Ground-state bootstrap of a chain of quartic oscillators

On the whole of ℝ³, with ħ = 1, H = ½(p_x² + p_y² + p_z²) + V and
  V = 0.5(x⁴ + y⁴ + z⁴) + 3[(x − y)² + (y − z)²] + 0.25(x + y + z).
Bound the ground energy E₀ on both sides.

Bounds, including derived ones, are rounded outwards (lower ones down, upper ones up). Widths, growth factors and percentages come from the printed numbers, and keep two significant digits.

Expanded, V = 0.5x⁴ + 0.5y⁴ + 0.5z⁴ + 3x² − 6xy + 6y² − 6yz + 3z² + 0.25x + 0.25y + 0.25z. The ground state is invariant under (x, z) → (z, x). The partial derivatives of V are
  V_x = 2x³ + 6x − 6y + 0.25
  V_y = 2y³ − 6x + 12y − 6z + 0.25
  V_z = 2z³ − 6y + 6z + 0.25
Stationarity, ⟨[H, O]⟩ = 0, gives
  O = xp_x: ⟨p_x²⟩ = 2⟨x⁴⟩ + 6⟨x²⟩ − 6⟨xy⟩ + 0.25⟨x⟩
  O = yp_y: ⟨p_y²⟩ = 2⟨y⁴⟩ − 6⟨xy⟩ + 12⟨y²⟩ − 6⟨yz⟩ + 0.25⟨y⟩
  O = p_x: 2⟨x³⟩ + 6⟨x⟩ − 6⟨y⟩ + 0.25 = 0
  O = p_y: 2⟨y³⟩ − 6⟨x⟩ + 12⟨y⟩ − 6⟨z⟩ + 0.25 = 0
  O = xp_y − yp_x: −2⟨x³y⟩ + 2⟨xy³⟩ − 6⟨x²⟩ + 6⟨xy⟩ − 6⟨xz⟩ + 6⟨y²⟩ + 0.25⟨x⟩ − 0.25⟨y⟩ = 0
So E₀ = ⟨ε⟩, with ε = 1.5x⁴ + 1.5y⁴ + 1.5z⁴ + 6x² − 12xy + 12y² − 12yz + 6z² + 0.375x + 0.375y + 0.375z.

Every state has ⟨O†O⟩ ≥ 0, and the ground state also has ⟨O†[H, O]⟩ ≥ 0, as O cannot lower its energy. For O = ∂_x + W, with a polynomial W, these are ⟨P⟩ ≥ 0 and ⟨N⟩ ≥ 0, where
  P = xV_x + W² − W_x, N = ½V_xx − 2WV_x + 0.5|∇W|², and likewise in the other variables.

From below:
  O = ∂_x + 0.2 + 2.2x − 1.2y − 0.3z − 0.17x² − 0.08y² − 0.06z²: P₁ = 2.0289x⁴ + 0.0272x²y² + 0.0204x²z² + 0.0064y⁴ + 0.0096y²z² + 0.0036z⁴ − 0.748x³ + 0.408x²y + 0.102x²z − 0.352xy² − 0.264xz² + 0.192y³ + 0.048y²z + 0.144yz² + 0.036z³ + 10.772x² − 11.28xy − 1.32xz + 1.408y² + 0.72yz + 0.066z² + 1.47x − 0.48y − 0.12z − 2.16
  O = ∂_y + 0.2 − 1.2x + 3.1y − 1.2z − 0.08x² − 0.15y² − 0.08z²: P₂ = 0.0064x⁴ + 0.024x²y² + 0.0128x²z² + 2.0225y⁴ + 0.024y²z² + 0.0064z⁴ + 0.192x³ − 0.496x²y + 0.192x²z + 0.36xy² + 0.192xz² − 0.93y³ + 0.36y²z − 0.496yz² + 0.192z³ + 1.408x² − 13.44xy + 2.88xz + 21.55y² − 13.44yz + 1.408z² − 0.48x + 1.79y − 0.48z − 3.06
  O = ∂_z + 0.2 − 0.3x − 1.2y + 2.2z − 0.06x² − 0.08y² − 0.17z²: P₃ = 0.0036x⁴ + 0.0096x²y² + 0.0204x²z² + 0.0064y⁴ + 0.0272y²z² + 2.0289z⁴ + 0.036x³ + 0.144x²y − 0.264x²z + 0.048xy² + 0.102xz² + 0.192y³ − 0.352y²z + 0.408yz² − 0.748z³ + 0.066x² + 0.72xy − 1.32xz + 1.408y² − 11.28yz + 10.772z² − 0.12x − 0.48y + 1.47z − 2.16
  ε − 0.5P₁ − 0.5P₂ − 0.5P₃ = 0.48055x⁴ − 0.0304x²y² − 0.0268x²z² + 0.48235y⁴ − 0.0304y²z² + 0.48055z⁴ + 0.26x³ − 0.028x²y − 0.015x²z − 0.028xy² − 0.015xz² + 0.273y³ − 0.028y²z − 0.028yz² + 0.26z³ − 0.123x² − 0.12xz − 0.183y² − 0.123z² − 0.06x − 0.04y − 0.06z + 3.69
This equals 3.58 + vᵀGv, where the positive pivots of G's Gaussian elimination show that it is a sum of squares:
  v = (z², y², x², z, y, x, 1), G = [0.48055, −0.0152, −0.0134, 0.13, −0.014, −0.0075, −0.12; −0.0152, 0.48235, −0.0152, −0.014, 0.1365, −0.014, −0.12; −0.0134, −0.0152, 0.48055, −0.0075, −0.014, 0.13, −0.12; 0.13, −0.014, −0.0075, 0.117, 0, −0.06, −0.03; −0.014, 0.1365, −0.014, 0, 0.057, 0, −0.02; −0.0075, −0.014, 0.13, −0.06, 0, 0.117, −0.03; −0.12, −0.12, −0.12, −0.03, −0.02, −0.03, 0.11], pivots ≈ 0.48, 0.48, 0.48, 0.082, 0.017, 0.035, 0.0082
Hence E₀ ≥ 3.58.

From above:
  O = ∂_x + 3.03x − 0.146y + 0.171z: N₄ = −12.12x⁴ + 0.584x³y − 0.684x³z − 33.36x² + 38.112xy − 2.052xz − 1.752y² + 2.052yz − 1.515x + 0.073y − 0.0855z + 7.6157285
  O = ∂_y − 0.146x + 3.88y − 0.146z: N₅ = 0.584xy³ − 15.52y⁴ + 0.584y³z − 1.752x² + 50.064xy − 3.504xz − 90.12y² + 50.064yz − 1.752z² + 0.073x − 1.94y + 0.073z + 13.548516
  O = ∂_z + 0.171x − 0.146y + 3.03z: N₆ = −0.684xz³ + 0.584yz³ − 12.12z⁴ + 2.052xy − 2.052xz − 1.752y² + 38.112yz − 33.36z² − 0.0855x + 0.073y − 1.515z + 7.6157285
  −ε − 0.17N₄ − 0.13N₅ − 0.17N₆ + 0.12V_x + 0.12V_y + 0.12V_z = 0.5604x⁴ − 0.09928x³y + 0.11628x³z − 0.07592xy³ + 0.11628xz³ + 0.5176y⁴ − 0.07592y³z − 0.09928yz³ + 0.5604z⁴ + 0.24x³ + 0.24y³ + 0.24z³ − 0.10104x² − 1.3362xy + 1.1532xz + 0.31128y² − 1.3362yz − 0.10104z² − 0.112405x − 0.14762y − 0.112405z − 4.26065477
This is −4.9 plus a sum of squares, whose exact Gram matrix has size 10.
Hence E₀ ≤ 4.9.

Give weight 1 to x, y and z and weight 2 to each momentum. Both conditions, for all O up to a total weight, and stationarity, for products of two such O, form a semidefinite program in the moments. Its least and greatest ⟨H⟩ bound E₀, and its duals are checked exactly. The width between the bounds is relative to the zero-point energy, E₀ − min V ≈ 4.12.

constraints | free moments | lower | upper | width | seconds
⟨V⟩ with position moments only | 21 | −0.2813 | none | — | 0.02
weight 2, without ⟨O†[H, O]⟩ ≥ 0 | 18 | 3.64 | none | — | 0.03
weight 2 (13 operators) | 28 | 3.64 | 4.20 | 0.14 | 0.05
weight 3 (32 operators) | 78 | 3.8335 | 3.8440 | 0.0025 | 0.5
weight 4 (71 operators) | 149 | 3.8345591 | 3.834610 | 1.2×10⁻⁵ | 5
weight 5 (140 operators) | 297 | 3.83456453 | 3.83456458 | 1.2×10⁻⁸ | 69

Trial states give E₀ ≤ 4.24 (Hartree product) and E₀ ≤ 3.83456454 (24 oscillator states a variable). The bootstrap's upper bound passes the first at weight 2.

With constraints left out at weight 3, each bound's distance from the opposite end of the best interval, [3.83456453, 3.83456454], grows by the factor in brackets:

restriction | lower | upper
momenta appear in no product | 3.8306 (×3.7) | 3.99 (×16)
no O above weight 2 mixes variables | 3.8291 (×5.1) | 3.859 (×2.6)
⟨O†O⟩ only without momenta | 2.46 (×1300) | 4.00 (×18)
⟨O†O⟩ only to weight 2 | 3.64 (×180) | 4.20 (×39)
no O of weight 3 acts on x or z | 3.70 (×130) | 4.06 (×24)

The same constraints bound other means. The further columns are uncertified.

mean of | certified at weight 3 | a loose optimum at weight 2, without ⟨O†[H, O]⟩ ≥ 0 | Hartree product state
x | [−0.1858, −0.1785] | −0.14 | −0.23
y | [−0.1873, −0.1801] | −0.14 | −0.23
x² | [0.2765, 0.2816] | 0.33 | 0.24
y² | [0.2450, 0.2499] | 0.29 | 0.19
xy | [0.1305, 0.1354] | 0.18 | 0.053
xz | [0.0951, 0.1001] | 0.14 | 0.052
x⁴ | [0.2159, 0.2221] | 0.13 | 0.16
p_x² | [1.2663, 1.2730] | 1.15 | 1.36

The covariance of x and y is in [0.0956, 0.1033], so they are correlated. O = x − z + 0.03x² + 0.03xy − 0.03yz − 0.03z² − 0.04x³ − 0.04x²y + 0.04yz² + 0.04z³ has zero mean, ⟨O[H, O]⟩ ≤ 0.8917 and ⟨O²⟩ ≥ 0.3218, so E₁ − E₀ ≤ 2.771 (diagonalization gives 1.200). A Gaussian with variances 0.18, 0.14 and 0.18, centred at (−0.22, −0.23, −0.22), gives E₀ ≤ 4.240, above the best upper bound by 9.8% of the zero-point energy.